Bottom of the lowest band, from local energies, in an orthorhombic lattice with space group Pnma

A particle in the infinite continuum has H = −∇² + V, where

V = 3 C₁ − 3 C₂ − 5 C₃
C₁ = sin y sin z
C₂ = cos x cos z
C₃ = sin x sin y cos z

The coordinates are the phases bᵢ·r of the cell's reciprocal basis, so ∇² = ∂x² + 0.75∂y² + 1.25∂z², with energies in units of ħ²b₁²/2m. Reciprocal vectors G = (h, j, l) have integer entries, and |G|² = h² + 0.75j² + 1.25l². Bound the least energy E₀, which is measured from V's mean.

Bounds are rounded outwards (lower ones down, upper ones up). Percentages come from the printed numbers.

Term by term V ≥ −(3×1 + 3×1 + 5×1) = −11, and subdividing the cell proves V ≥ v = −6.56. To improve on E₀ ≥ −6.56, write H = (∇ + ∇S)†·(∇ + ∇S) + ε, with S real and periodic. Here ε = V + ∇²S − |∇S|² is the local energy of exp(−S). The first term is nonnegative and annihilates exp(−S), so min ε ≤ E₀ ≤ max ε (Barta).

Build S from C₁, C₂ and C₃. Each symmetrized wave C below has −∇²C = tC, so its coefficient in ∇Cᵢ·∇Cⱼ is that in CᵢCⱼ times (tᵢ + tⱼ − t)/2.

wave | t | size at most
C₁ | 2 | 1
C₂ | 2.25 | 1
C₃ | 3 | 1
C₄ = cos 2y | 3 | 1
C₅ = cos 2x | 4 | 1
C₆ = sin 2x sin y | 4.75 | 1
C₇ = cos 2z | 5 | 1
C₈ = sin x sin 2z | 6 | 1
C₉ = cos x sin y sin 2z | 6.75 | 1
C₁₀ = cos 2x cos 2y | 7 | 1
C₁₁ = cos 2y cos 2z | 8 | 1
C₁₂ = cos 2x cos 2z | 9 | 1
C₁₃ = sin x cos 2y sin 2z | 9 | 1
C₁₄ = sin 2x sin y cos 2z | 9.75 | 1
C₁₅ = cos 2x cos 2y cos 2z | 12 | 1

C₁² = 1/4 − (1/4) C₄ − (1/4) C₇ + (1/4) C₁₁, so |∇C₁|² = 1/2 − (1/8) C₄ + (1/8) C₇ − (1/2) C₁₁
C₁C₂ = (1/2) C₉, so ∇C₁·∇C₂ = −(5/8) C₉
C₁C₃ = (1/4) C₈ − (1/4) C₁₃, so ∇C₁·∇C₃ = −(1/8) C₈ + (1/2) C₁₃
C₂² = 1/4 + (1/4) C₅ + (1/4) C₇ + (1/4) C₁₂, so |∇C₂|² = 9/16 + (1/16) C₅ − (1/16) C₇ − (9/16) C₁₂
C₂C₃ = (1/4) C₆ + (1/4) C₁₄, so ∇C₂·∇C₃ = (1/16) C₆ − (9/16) C₁₄
C₃² = 1/8 − (1/8) C₄ − (1/8) C₅ + (1/8) C₇ + (1/8) C₁₀ − (1/8) C₁₁ − (1/8) C₁₂ + (1/8) C₁₅, so |∇C₃|² = 3/8 − (3/16) C₄ − (1/8) C₅ + (1/16) C₇ − (1/16) C₁₀ + (1/8) C₁₁ + (3/16) C₁₂ − (3/8) C₁₅

For S = s₁C₁ + s₂C₂ + s₃C₃, ε has mean −0.5 s₁² − 0.5625 s₂² − 0.375 s₃², and its terms include C₁ times 3 − 2 s₁, C₂ times −3 − 2.25 s₂ and C₃ times −5 − 3 s₃.

The coefficients 1.5, −4/3 and −5/3 would make ∇²S cancel V. Tuned for a term-by-term estimate, S = 0.41 C₁ − 0.48 C₂ − 0.83 C₃ gives
ε = −0.4719875 + 2.18 C₁ − 1.92 C₂ − 2.51 C₃ + 0.15018125 C₄ + 0.0717125 C₅ − 0.0498 C₆ − 0.04966875 C₇ − 0.085075 C₈ − 0.246 C₉ + 0.04305625 C₁₀ − 0.0020625 C₁₁ + 0.00043125 C₁₂ + 0.3403 C₁₃ + 0.4482 C₁₄ + 0.2583375 C₁₅.
The waves add up to at most 8.355 in size, so E₀ ≥ −8.83, which is no better than v.

Tuned for the true minimum, S = 0.7 C₁ − 0.64 C₂ − 0.96 C₃ gives
ε = −0.821 + 1.6 C₁ − 1.56 C₂ − 2.12 C₃ + 0.23405 C₄ + 0.0896 C₅ − 0.0768 C₆ − 0.09325 C₇ − 0.168 C₈ − 0.56 C₉ + 0.0576 C₁₀ + 0.1298 C₁₁ + 0.0576 C₁₂ + 0.672 C₁₃ + 0.6912 C₁₄ + 0.3456 C₁₅.
At (π/2, π/2, 0), ε ≈ −3.14, and subdivision proves −3.33 ≤ ε ≤ 3.1 everywhere.

Since min ε is concave in S, it can be maximized numerically, and then proved by subdivision. The listed waves join S in order of their terms' sizes in the last ε above. The shortfall is measured from the upper end of −2.317 ≤ E₀ ≤ −2.316, which Ritz's method and a Schur complement give in 602 fully symmetric functions (the ground state is positive, so it has that symmetry).

waves in S | rounded coefficients of C₁, C₂, C₃ | E₀ ≥ | relative shortfall | time
C₁, C₂ and C₃ | 0.70, −0.64, −0.96 | −3.33 | 44% | 0.1 s
+ C₁₃, C₁₄ | 0.79, −0.82, −1.1 | −3.13 | 35% | 0.4 s
+ C₄, C₉, C₁₅ | 0.89, −0.80, −1.2 | −2.75 | 19% | 4.1 s
+ C₅, C₆, C₇, C₈, C₁₀, C₁₁, C₁₂ | 0.87, −0.85, −1.2 | −2.62 | 13% | 0.8 s
+ 15 more from the previous row's ε | 0.97, −0.96, −1.4 | −2.46 | 6.2% | 1.5 s

The dual of the first row minimizes the energy over densities subject only to the uncertainty relation ⟨−∇²⟩ ≥ ⟨C₁⟩²/⟨1/2 − (1/8) C₄ + (1/8) C₇ − (1/2) C₁₁⟩ and those for other mixtures of C₁, C₂ and C₃. These means are uncertified:

mean of | relaxed density | ground state
C₁ | −0.41 | −0.36
C₂ | 0.36 | 0.33
C₃ | 0.44 | 0.34
−∇² | 1.2 | 1.4

Second-order perturbation theory gives −3²×(1/4)/2 − 3²×(1/4)/2.25 − 5²×(1/8)/3 ≈ −3.167, which is provably too low, by about 37% of |E₀|.